Three different atoms in a one-dimensional trap

Atoms A, B and C of masses 6, 1 and 1 move on a continuous line, each in a harmonic trap with ħ = ω = 1. Pairs repel by gδ(x − x′), with g(AB) = 3, g(AC) = 2 and g(BC) = 0.5. E is the lowest level of even parity of the internal motion, without the centre of mass's ½.

Bounds are rounded outwards (lower ones down, upper ones up). Gaps come from the printed numbers.

In mass-scaled coordinates this is a plane oscillator, where a pair of reduced mass μ makes a δ line of strength γ = g√μ: 3√(6/7) = 2.7775 for AB, 2√(6/7) = 1.8516 for AC and 0.5√(1/2) = 0.35355 for BC. Each ordering fills a wedge of angle φ, with cos²φ = (6/7) × (6/7)/6² = 1/49 (81.79°) for BAC, cos²φ = (6/7) × (1/2)/1² = 3/7 (49.11°) for ABC and cos²φ = (6/7) × (1/2)/1² = 3/7 (49.11°) for ACB. Free levels are 1, 3, 3, 3, 5, 5, 5, 5, …, and hard cores on all three pairs give 1 + 180°/81.79° in BAC, so 1 ≤ E ≤ 3.201.

In the free state with (0, 0) quanta along and across AB, √π V = 2.7775 + 1.8516 + 0.35355 ≈ 4.983, so first order estimates 1 + 4.983/√π = 3.811, beyond even the hard-core value.

Weinstein weakens each line by letting it act on only n Hermite modes. With G their free resolvent, each negative eigenvalue of 1/γ + G(ε) is a level lifted above ε. Take ε = 2.14 and the mode exp(−x²/2), which leaves 1.64 for the motion across. On one line G = Γ(−0.57)/2Γ(−0.07) = 0.12101. Between lines √π G = Σⱼ C(2j, j) 4⁻ʲ cos²ʲφ/(2j + 1 − ε):
AB and AC: −1/1.14 + (1/98)/0.86 + (3/19208)/2.86 + 2.66×10⁻⁶/4.86 + 4.74×10⁻⁸/6.86 + …, so the whole series gives G = −0.48818
AB and BC: −1/1.14 + (3/14)/0.86 + (27/392)/2.86 + (135/5488)/4.86 + 0.00922/6.86 + …, so G = −0.33679
AC and BC: −1/1.14 + (3/14)/0.86 + (27/392)/2.86 + (135/5488)/4.86 + 0.00922/6.86 + …, so G = −0.33679.
On AB, AC and BC, 1/γ + G = [[0.36004 + 0.12101, −0.48818, −0.33679], [−0.48818, 0.54006 + 0.12101, −0.33679], [−0.33679, −0.33679, 2.82843 + 0.12101]], with eigenvalues −0.0016, 1.07 and 3.03. Of one free level under 2.14, none can stay, so E ≥ 2.14. At 2.19, [[0.524, −0.467, −0.307], [−0.467, 0.704, −0.307], [−0.307, −0.307, 2.993]] lifts zero of one, too few.

Rayleigh–Ritz with polynomials in each wedge's polar coordinates gives upper bounds. Gaps are relative to the shift from 1, about 1.37.
n | trial functions | lower | upper | gap | time
1 | 7 | 2.14 | 2.41 | 20% | 0.11 s
2 | 19 | 2.341 | 2.370 | 2.1% | 0.12 s
4 | 61 | 2.3632 | 2.3685 | 0.39% | 0.16 s
8 | 127 | 2.3670 | 2.3685 | 0.11% | 0.27 s
16 | 271 | 2.36801 | 2.36842 | 0.030% | 0.43 s
32 | 433 | 2.36828 | 2.36842 | 0.010% | 1.1 s
So 2.36828 ≤ E ≤ 2.36842. Eight modes give 1.697 without AB (whose trial ⟨V⟩ is 0.243), 1.794 without AC (whose trial ⟨V⟩ is 0.279) and 2.218 without BC (whose trial ⟨V⟩ is 0.118).

The same methods enclose the other low levels of this symmetry.
level | free | bounds (lower at n = 8) | all cores hard
second | 3 | [3.142352, 3.142354] | 1 + 180°/49.11° ≈ 4.665 in ABC
third | 3 | [4.032800, 4.032805] | 1 + 180°/49.11° ≈ 4.665 in ACB
fourth | 3 | [4.2166, 4.2203] | 3 + 180°/81.79° ≈ 5.201 in BAC
fifth | 5 | [5.098654, 5.098656] | 1 + 360°/81.79° ≈ 5.402 in BAC
sixth | 5 | [5.129272, 5.129274] | 3 + 180°/49.11° ≈ 6.665 in ABC

Scaling all couplings:
g(AB), g(AC), g(BC) | lower at n = 16 | upper
0.3, 0.2, 0.05 | 1.2564456 | 1.2564521
1.5, 1, 0.25 | 1.92998 | 1.93020
6, 4, 1 | 2.77958 | 2.77999
30, 20, 5 | 3.14198 | 3.14209